Using the spin of an open shell in a 2-RDM bound: 7 electrons in 6 orbitals of H₂B···H···SH with H1 1.39 Å from B and 1.56 Å from S

The reacting complex H₂B···H···SH, with H1 1.39 Å from B and 1.56 Å from S, in a straight line. Bond lengths in Å: S–H6 1.33. We keep 7 electrons in 6 atom-centred combinations of ROHF/6-31G* orbitals of the doublet, and freeze the other 18. They are 1 = sp(S→H6), 2 = s(H6), 3 = s(H1), 4 = sp(B), 5 = p(S), 6 = s(S).

H = Σ h_pq E_pq + ½ Σ (pq|rs)(E_pq E_rs − δ_qr E_ps), where E_pq = a_p†a_q + b_p†b_q, and a and b annihilate up and down electrons. Our bounds are for this finite model, defined by these rounded integrals, with h_pq = h_qp, (pq|rs) = (qp|rs) = (rs|pq) and all others zero. Repulsion integrals under 4 were replaced by their mean field. All energies are in millihartree.
h11 = −2803, h22 = −2304, h33 = −2424, h44 = −1685, h55 = −2684, h66 = −2921, h12 = −369, h13 = −59, h14 = 3, h15 = 100, h16 = −238, h23 = 5, h24 = −11, h25 = 34, h26 = −93, h34 = −328, h35 = 269, h36 = −91, h45 = −12, h46 = 2, h56 = 180
(11|11) = 604, (11|22) = 431, (11|33) = 314, (11|44) = 196, (11|55) = 480, (11|66) = 461, (22|22) = 794, (22|33) = 245, (22|44) = 174, (22|55) = 324, (22|66) = 288, (33|33) = 887, (33|44) = 435, (33|55) = 372, (33|66) = 299, (44|44) = 600, (44|55) = 214, (44|66) = 188, (55|55) = 512, (55|66) = 474, (66|66) = 564
(12|12) = 16, (15|15) = 48, (16|16) = 57, (26|26) = 9, (34|34) = 12, (35|35) = 12, (36|36) = 5, (56|56) = 85
(11|12) = 27, (11|15) = −16, (11|16) = 64, (11|23) = −4, (11|35) = 4, (11|45) = −4, (11|46) = 6, (11|56) = −7, (22|12) = 32, (22|15) = −12, (22|16) = 54, (22|23) = −4, (22|26) = −44, (22|56) = 4, (33|15) = −33, (33|23) = −4, (33|25) = −4, (33|35) = −23, (33|36) = −36, (33|46) = −4, (33|56) = −72, (44|15) = −13, (44|24) = −7, (44|25) = −4, (44|34) = 7, (44|35) = −5, (44|36) = −18, (44|46) = −9, (44|56) = −31, (55|15) = −16, (55|16) = 23, (55|26) = 5, (55|35) = −8, (55|36) = 6, (55|45) = −5, (55|46) = 7, (55|56) = −35, (66|12) = −17, (66|15) = 17, (66|16) = −24, (66|25) = −4, (66|26) = 23, (66|35) = 10, (66|36) = 8, (66|45) = −4, (66|46) = 8
(12|15) = −4, (12|16) = 16, (12|26) = −4, (12|56) = 4, (15|16) = −4, (15|26) = 4, (15|35) = 9, (15|36) = 5, (15|56) = 26, (16|26) = −16, (16|56) = 17, (35|56) = 19, (36|56) = 10

How cheaply can we narrow the window on the energy E of the lowest doublet, and how much comes from its spin alone? The variational 2-RDM (two-electron reduced density matrix) lower bound, or bootstrap, is a semidefinite program. Its unknowns are the one- and two-body moments (expectation values), and it minimizes ⟨H⟩ under conditions that the true state meets. The moments that it finds, the minimizer, need not be those of any state. They can be taken real, and averaged over spin rotations. For an open shell, averaging over rotations makes the program smaller but the bound weaker. We start with the sum rules ⟨N⟩ = 7, ⟨E_pq N⟩ = 7⟨E_pq⟩ and ⟨S²⟩ = ¾, and with ⟨O†O⟩ ≥ 0 for every O that removes two electrons (the P condition), adds two (Q) or moves one (G). Our plan from the start is to take the state with Sz = S in place of the average over rotations. In the first step we compare that with some cheap conditions, and then we set a target for the gap. At each later step we try further conditions, going on to larger ones, up to a limit, if none gains much. We shortlist them by their results, and from that list keep the cheapest that meets the target, or else the cheapest that gains at least half as much as the best.

For orbital 1, say, α1 = a1†a1, β1 = b1†b1, α1′ = 1 − α1, n1 = E11, m1 = 2 − n1, q1 = n1 − 1, S1 is its spin, and z1 and s1 project on zero and single occupation. A configuration lists the number of electrons in each orbital. The upper bound comes from a trial state, here the lowest doublet eigenvector, at −12022.117. Its main configurations, with their weights rounded down, are 111112 28.2%, 201112 11.3%, 112012 8.7%, 021112 7.8%, 110122 7.2%, 110212 5.9%. Numbers are computed in floating point unless they are called proved. Proved bounds are rounded outwards. Unproved energies and gains can be off by 1 in their last digit, as we round them so that they add up. Working uses the printed numbers, an expectation value given without working uses the unrounded moments, and a 0 may be a small number rounded.

Step 1. P, Q and G give −12028.582, which leaves a gap of 6.465. We show a few of the moments, rounded, in units of 10⁻⁴. We mostly pick ones that differ a lot from the trial state's, or that a test below depends on.
moment | meaning | trial state | minimizer
S1·S5 | spin correlation of sp(S→H6) and p(S) | 165 | 294
S2·S4 | spin correlation of s(H6) and sp(B) | −52 | −13
S2·S5 | spin correlation of s(H6) and p(S) | −184 | −254
S3·S4 | spin correlation of s(H1) and sp(B) | −2821 | −2914
S3·S5 | spin correlation of s(H1) and p(S) | −1874 | −1959
E53 | an electron from s(H1) to p(S) | −5920 | −5937
E14E51 | electrons from sp(B) to sp(S→H6) and from sp(S→H6) to p(S) | 120 | 20
Against the trial state, the minimizer changes the terms of H that move no electrons by −5.45. Among the others, it saves most on moving an electron from s(H1) to p(S) (−0.85), then a pair from s(S) to sp(S→H6) (−0.79), then an electron from s(S) to p(S) (−0.73).

In this step we search separately for inequalities that involve the total spin, and reserve up to two numbered tests for them, even if other kinds of test promise more. To find the other numbered tests, we scan thousands of simple inequalities and equations at the minimizer, and pick a few that it breaks, favouring short ones with a large estimated gain.

(1) Let T = S1 + S2, the spin of sp(S→H6) and s(H6), and R = S − T. They must couple to spin ½, so T·S = ½(S² + T² − R²) is 0 if T² = 0, and otherwise has these ranges: T² = ¾, −¼ to ¾; T² = 2, −½ to 1. So T² − T·S ≥ 0.
⟨T·R⟩ = ⟨S1·S3 + S1·S4 + S1·S5 + S1·S6 + S2·S3 + S2·S4 + S2·S5 + S2·S6⟩ = −64 + 53 + 294 + 14 + 64 + (−13) + (−254) + (−24) = 70
With T·S = T² + T·R, ⟨T² − T·S⟩ = ⟨−T·R⟩ = −70, which is impossible. The trial state gives 42. Mixing in 70/112 ≈ 62% of the trial state would repair it, so alone it can close at most that much of the gap.

Erdahl's T2 condition is ⟨O†O + OO†⟩ ≥ 0 for any sum O of products of a creator followed by two annihilators. The three-body terms cancel.
(2) This tests the amplitude for moving an electron from sp(B) to p(S) with the T2 operators u = a5†a1a2, v = a4†a1a2 and w = b5†b1a2, writing (u,v) for ⟨u†v + vu†⟩.
(u,u) = ⟨α1α2α5′ + α1′α2′α5⟩ = ⟨¼ + ¼ q1q2 − ¼ q1q5 − ¼ q2q5 + ⅓ S1·S2 − ⅓ S1·S5 − ⅓ S2·S5⟩ = 2500 + ¼(−3949) − ¼(−83) − ¼(71) + ⅓(−4478) − ⅓(294) − ⅓(−254) = 9.75
(v,v) = ⟨α1α2α4′ + α1′α2′α4⟩ = ⟨¼ + ¼ q1q2 − ¼ q1q4 − ¼ q2q4 + ⅓ S1·S2 − ⅓ S1·S4 − ⅓ S2·S4⟩ = 2500 + ¼(−3949) − ¼(126) − ¼(−119) + ⅓(−4478) − ⅓(53) − ⅓(−13) = 5
(w,w) = ⟨β1α2β5′ + β1′α2′β5⟩ = ⟨¼ + ¼ q1q2 − ¼ q1q5 − ¼ q2q5 − ⅓ S1·S2 − ⅓ S1·S5 + ⅓ S2·S5⟩ = 2500 + ¼(−3949) − ¼(−83) − ¼(71) − ⅓(−4478) − ⅓(294) + ⅓(−254) ≈ 2826
(u,v) = ⟨a5†a4 − a5†a4α1 − a5†a4α2⟩ = ⟨⅙ E54 − ⅙ E54q1 − ⅙ E54q2 + ⅙ E14E51 + ⅙ E24E52⟩ = ⅙(−442) − ⅙(17) − ⅙(−13) + ⅙(20) + ⅙(360) = −11
(u,w) = ⟨a1†b5†b1a5⟩ = ⟨−⅔ S1·S5⟩ = −⅔(294) = −196
(v,w) = ⟨a1†b5†b1a4⟩ = ⟨⅙ E54 + ⅙ E54q1 + ⅓ E14E51⟩ = ⅙(−442) + ⅙(17) + ⅓(20) ≈ −64
For O = 12u + 10v + w, (O,O) = 144(9.75) + 100(5) + 2826 + 240(−11) + 24(−196) + 20(−64) = −3894, which is impossible. The trial state gives 5211.

(3) An odd number of electrons in s(H1), sp(B), p(S) and s(S) leaves a net spin. With Y = q3 + q4 + q5 − m6 and T = S3 + S4 + S5 + S6, Y + 2Tz is odd, so its square is at least 1, and averaging over rotations gives 3Y² + 4T² ≥ 3.
⟨Y²⟩ = ⟨3 + m6 − s3 − s4 − s5 + 2 z6 + 2 q3q4 + 2 q3q5 − 2 q3m6 + 2 q4q5 − 2 q4m6 − 2 q5m6⟩ = 30000 + 276 − 5830 − 6676 − 7392 + 2(32) + 2(−2440) + 2(−1675) − 2(52) + 2(−802) − 2(88) − 2(119) = 90
⟨T²⟩ = ⟨¾ s3 + ¾ s4 + ¾ s5 + ¾ s6 + 2 S3·S4 + 2 S3·S5 + 2 S3·S6 + 2 S4·S5 + 2 S4·S6 + 2 S5·S6⟩ = ¾(5830) + ¾(6676) + ¾(7392) + ¾(211) + 2(−2914) + 2(−1959) + 2(−42) + 2(1149) + 2(−88) + 2(−33) ≈ 7308
⟨3Y² + 4T² − 3⟩ = 3(90) + 4(7308) − 30000 = −498, which is impossible. The trial state gives 351. So alone it can close at most 498/849 ≈ 59% of the gap.

T1 is like T2, but for products of three annihilators. T2′ extends T2 by letting each of its two squares add its own single annihilators, on any of the same orbitals, to O. Braces limit O to some orbitals. Three sets in braces give the orbitals for each of O's three factors. Doublet or quartet limits O to that spin.
A condition's cost is its number of Lagrange multipliers: one for an equation or inequality, and r(r + 1)/2 for each spin block with r rows, which makes 2034 for P, Q and G. Its least eigenvalue is that of its matrix at the current minimizer, in the moments' units, with a row for each distinct product of operators. Its gain is the rise in the bound when we add it and solve again.
Instead of averaging over rotations, we can take the member |ψ⟩ of the multiplet with Sz = S. Its up and down moments are then separate unknowns, the sum rules say that N↑ − 4, N↓ − 3 and S₊ = Σ a_p†b_p annihilate it, and each block has one change in Sz instead of one spin.
To search for good orbitals for a type of condition, we estimate the gains of many choices, solve with up to three of the most promising, and list the best. Other candidates may just take the orbitals of a numbered test. In all we solve with 14 conditions, and list 9.
condition | cost | least eigenvalue | gain
(3) alone | 1 | – | 0.262
(1) alone | 1 | – | 0.346
T2 on {4,5}†{1}{2} | 13 | −43 | 0.339
(1) for every choice of orbitals | 15 | – | 0.346
quartet T1 | 210 | −33 | 0.999
T1 on {3,4,5,6} | 220 | −34 | 1.543
T2 on {3,4,5}†{3,5}{3,4,5,6} | 786 | −41 | 1.013
T2′ on {1,3,4,6}†{3,4}{4,5} | 819 | −42 | 1.729
P, Q and G for Sz = S | 5772 | – | 4.615
Taking Sz = S gains most in this table, but we put a low cap on the others' cost. Adding all of T1 instead would gain 4.335 at a cost of 2695. As planned, we take Sz = S from now on, and the gap falls to 1.850. We set a target of 0.2.

Step 2.
moment | meaning | trial state | minimizer
α1 − β1 | spin density of sp(S→H6) | 254 | 311
α2 − β2 | spin density of s(H6) | −237 | −276
S1·S4 | spin correlation of sp(S→H6) and sp(B) | 50 | 1
E56² | a pair from s(S) to p(S) | −77 | −116
E31E52 | electrons from sp(S→H6) to s(H1) and from s(H6) to p(S) | −41 | −79

The negative eigenvalues of the whole T1 matrix, over spin orbitals, add up to −343 in those units, with most weight on products of the orbitals 345 (8%), 126 (5%), 125 (5%) and 235 (4%). Those of T2 add up to −1964, led by 5†35 (2%), 5†45 (2%), 1†12 (2%) and 5†34 (2%).

(4) In a doublet, the spins of s(H6) and p(S) are correlated equally along every axis, since 3 S2z S5z − S2·S5 has spin 2, which can't couple ½ to ½.
⟨3 S2z S5z − S2·S5⟩ = ⟨½ α2α5 − ½ β2α5 − ½ α2β5 + a2†b5†b2a5 + ½ β2β5⟩ = ½(3991) − ½(4355) − ½(1238) + 163 + ½(1194) = −41, which is impossible.

(5) This tests the amplitude for moving an electron from sp(S→H6) to s(H1) with the T1 operators u = b3b4b5, v = b1b2b4 and w = b1b4b5.
(u,u) = ⟨β3β4β5 + β3′β4′β5′⟩ = ⟨1 − β3 − β4 − β5 + β3β4 + β3β5 + β4β5⟩ = 10
(v,v) = ⟨β1β2β4 + β1′β2′β4′⟩ = ⟨1 − β1 − β2 − β4 + β1β2 + β1β4 + β2β4⟩ = 6
(w,w) = ⟨β1β4β5 + β1′β4′β5′⟩ = ⟨1 − β1 − β4 − β5 + β1β4 + β1β5 + β4β5⟩ = 2496
(u,v) = ⟨−b3†b5†b2b1⟩ = 6
(u,w) = ⟨−b3†b1 + b3†b1β4 + b3†b1β5⟩ = −181
(v,w) = ⟨b5†b2 − b5†b2β1 − b5†b2β4⟩ = −32
For O = 15u − 6v + w, (O,O) = 225(10) + 36(6) + 2496 − 180(6) + 30(−181) − 12(−32) = −1164, which is impossible. The trial state gives 227.

We can ask that a few orbitals have a positive reduced density matrix, with only the electron numbers and spins that the other orbitals can complete. Its higher moments are new unknowns, shared with any other condition on those orbitals. Spin-resolved P, Q and G count only the part of O|ψ⟩ whose spin equals its Sz = M ≥ 0. With O′ = [S₊, O] and O″ = [S₊, O′], its squared norm is ⟨O†O⟩ − ⟨O′†O′⟩/(2M + 2) + ⟨O″†O″⟩/(2(2M + 2)(2M + 3)). The quadrupole sum rules say that all two-body operators of spin 2 have zero expectation in a doublet.
We solve with 15 conditions, and list 11.
condition | cost | least eigenvalue | gain
(5) with any coefficients | 6 | −4.7 | 0.026
T2 on {1,2} | 116 | 12 | 0.000
quadrupole sum rules | 120 | – | 0.189
T1 on {4}{1,3}{2,5} | 176 | −4.7 | 0.026
T1 on {1}{2,6}{1,2,3,6} | 194 | −5.7 | 0.103
density matrix of {1,2,5} | 218 | – | 0.167
T1 on {1,2,5,6} | 620 | −8.7 | 0.329
density matrices of {1,2,5}, {2,3,5} and {3,4,5} | 654 | – | 0.349
spin-resolved P | 786 | −12 | 0.047
spin-resolved Q | 786 | −22 | 0.157
spin-resolved G | 3294 | −24 | 0.505
We keep T1 on {1,2,5,6}, and the gap falls to 1.521.

Step 3.
moment | meaning | trial state | minimizer
α1 − β1 | spin density of sp(S→H6) | 254 | 302
α2 − β2 | spin density of s(H6) | −237 | −270
S1·S5 | spin correlation of sp(S→H6) and p(S) | 165 | 230
S2·S5 | spin correlation of s(H6) and p(S) | −184 | −253
E56² | a pair from s(S) to p(S) | −77 | −111

The negative eigenvalues of T1 add up to −304, led by 345 (10%), 126 (5%), 125 (4%) and 235 (4%). Those of T2 add up to −1703, led by 5†35 (2%), 3†35 (2%), 4†35 (2%) and 5†45 (2%).

(6) In a doublet, the spins of s(H1) and p(S) are correlated equally along every axis, since 3 S3z S5z − S3·S5 has spin 2, which can't couple ½ to ½.
⟨3 S3z S5z − S3·S5⟩ = ⟨½ α3α5 − ½ β3α5 − ½ α3β5 + a3†b5†b3a5 + ½ β3β5⟩ = ½(3433) − ½(4701) − ½(1258) + 1250 + ½(17) = −4.5, which is impossible.

We solve with 13 conditions, and list 9.
condition | cost | least eigenvalue | gain
T1 on {3,4,5} | 92 | −3.8 | 0.010
T2 on {1,2} | 116 | 11 | 0.000
quadrupole sum rules | 120 | – | 0.150
density matrix of {3,4,5} | 218 | – | 0.105
T1 on {3,4,5,6} | 620 | −7.8 | 0.099
density matrices of {1,2,5}, {3,4,5} and {3,4,6} | 654 | – | 0.202
spin-resolved Q | 786 | −15 | 0.114
spin-resolved P | 786 | −7.9 | 0.042
spin-resolved G | 3294 | −20 | 0.394
We keep the density matrices of {1,2,5}, {3,4,5} and {3,4,6}, and the gap falls to 1.319.

Step 4.
moment | meaning | trial state | minimizer
α1 − β1 | spin density of sp(S→H6) | 254 | 290
α2 − β2 | spin density of s(H6) | −237 | −265
S1·S5 | spin correlation of sp(S→H6) and p(S) | 165 | 207
S2·S5 | spin correlation of s(H6) and p(S) | −184 | −229
E56² | a pair from s(S) to p(S) | −77 | −110
Against the trial state, the minimizer changes the terms of H that move no electrons by −0.75. Among the others, it saves most on moving a pair from s(S) to p(S) (−0.28), then a pair from s(S) to sp(S→H6) (−0.16), then an electron from sp(S→H6) to s(H1) (−0.15).

The negative eigenvalues of T1 add up to −274, led by 345 (7%), 126 (6%), 124 (4%) and 125 (4%). Those of T2 add up to −1456, led by 2†12 (2%), 1†12 (2%), 5†12 (2%) and 3†35 (2%).

(7) In a doublet, the spins of p(S) and s(S) are correlated equally along every axis, since S5·S6 − 3 S5z S6z has spin 2, which can't couple ½ to ½.
⟨S5·S6 − 3 S5z S6z⟩ = ⟨½ α5α6′ − ½ β5α6′ − ½ α5β6′ − a5†b6†b5a6 + ½ β5β6′⟩ = ½(118) − ½(45) − ½(113) − 15 + ½(63) = −3.5, which is impossible.

We solve with 27 conditions, and list 12. From a long list like this one we also drop some at random, but never the best of all.
condition | cost | least eigenvalue | gain
quadrupole sum rules | 120 | – | 0.132
density matrix of {1,2,3} | 218 | – | 0.014
T1 on {3,4,5,6} | 620 | −4.4 | 0.038
spin-resolved P | 786 | −4.1 | 0.016
spin-resolved Q | 786 | −13 | 0.063
T1 on {3,4}{4,5,6}{2,3,5,6} | 1572 | −6.5 | 0.117
T2′ on {1,2,3} | 1896 | 0.50 | 0.000
T1 on {1,2,3,5,6} | 2660 | −10 | 0.200
T1 on {1,3,4,5,6} | 2660 | −7.5 | 0.181
spin-resolved G | 3294 | −15 | 0.255
T2 on {1,2,3,4,5}†{2,5}{1,2,5} | 3320 | −3.6 | 0.008
all of T1 | 8610 | −18 | 0.742
We keep all of T1, and the gap falls to 0.577.

Step 5.
moment | meaning | trial state | minimizer
α1 − β1 | spin density of sp(S→H6) | 254 | 261
α2 − β2 | spin density of s(H6) | −237 | −242
S1·S5 | spin correlation of sp(S→H6) and p(S) | 165 | 178
S2·S5 | spin correlation of s(H6) and p(S) | −184 | −197
E56² | a pair from s(S) to p(S) | −77 | −92

The whole T1 matrix has hardly any negative part. The negative eigenvalues of T2 add up to −308, led by 1†12 (4%), 2†12 (3%), 6†56 (3%) and 6†12 (3%).

(8) In a doublet, the spins of sp(S→H6) and sp(B) are correlated equally along every axis, since 3 S1z S4z − S1·S4 has spin 2, which can't couple ½ to ½.
⟨3 S1z S4z − S1·S4⟩ = ⟨½ α1α4 − ½ β1α4 − ½ α1β4 + a1†b4†b1a4 + ½ β1β4⟩ = ½(3663) − ½(3525) − ½(1373) + (−35) + ½(1280) = −12.5, which is impossible.

We solve with 11 conditions, and list 8.
condition | cost | least eigenvalue | gain
quadrupole sum rules | 120 | – | 0.074
density matrix of {1,2,4} | 218 | – | 0.007
spin-resolved Q | 786 | −2.0 | 0.022
spin-resolved P | 786 | −0.39 | 0.003
T2 on {1,2,3} | 1422 | 2.2 | 0.000
T1 on {1,2,3,4,5} | 2660 | 0.36 | 0.000
spin-resolved G | 3294 | −3.3 | 0.076
T2′ on {1,2,5,6}†{1,3,5,6}{1,2,3,5,6} | 23102 | −8.2 | 0.302
We keep T2′ on {1,2,5,6}†{1,3,5,6}{1,2,3,5,6}, and the gap falls to 0.275.

Step 6.
moment | meaning | trial state | minimizer
α1 − β1 | spin density of sp(S→H6) | 254 | 268
α2 − β2 | spin density of s(H6) | −237 | −249
S1·S5 | spin correlation of sp(S→H6) and p(S) | 165 | 176
S2·S5 | spin correlation of s(H6) and p(S) | −184 | −197
E56 | an electron from s(S) to p(S) | 197 | 195

The whole T1 matrix has hardly any negative part. The negative eigenvalues of T2 add up to −124, led by 5†34 (3%), 3†45 (3%), 3†35 (3%) and 4†34 (2%).

We solve with 10 conditions, and list 9.
condition | cost | least eigenvalue | gain
quadrupole sum rules | 120 | – | 0.032
spin-resolved P | 786 | −0.11 | 0.001
spin-resolved Q | 786 | −0.82 | 0.006
T1 on {1,2,3,4,5} | 2660 | 0.24 | 0.000
spin-resolved G | 3294 | −2.3 | 0.020
T2 on {1,3,4,5} | 8432 | −0.36 | 0.002
T2 on {1,3,4,5,6} | 33350 | −1.2 | 0.035
T2′ on {1,2,3,5,6} | 36960 | −1.7 | 0.110
T2 on {1,2,3,4,5}†{2,3,4,6}{1,2,3,4,5,6} | 58100 | −2.1 | 0.099
We keep T2′ on {1,2,3,5,6}, and the gap falls to 0.165.

That meets the target. All three spin-resolved conditions and the quadrupole sum rules, in place of our additions, would leave 1.135. Leaving out each addition in turn would lose 0.000, 0.005, 0.125, 0.000 and 0.110. So T2′ on {1,2,5,6}†{1,3,5,6}{1,2,3,5,6}, the costliest that the target can spare, could now be dropped, which would save 23102 and leave a gap of 0.165. For comparison, P, Q and G for Sz = S would leave 0.596 with all of T1 at a cost of 8610, or 0.009 with all of T2′ at a cost of 109632.

For the conditions that we kept, the Lagrange multipliers write H as a constant plus terms with nonnegative expectation values (a sum-of-squares certificate, too long to print). Rounding them and the trial state, checking in exact arithmetic and rounding the result outwards proves −12022.283 ≤ E ≤ −12022.117.
Evaluating the certificate in the trial state shows where the remaining gap is, rounded so as to add up: 0.001 in P, 0.005 in Q, 0.033 in G, 0.010 in the density matrices of {1,2,5}, {3,4,5} and {3,4,6}, 0.056 in all of T1 and 0.060 in T2′ on {1,2,3,5,6}. The other conditions have under 0.001 each.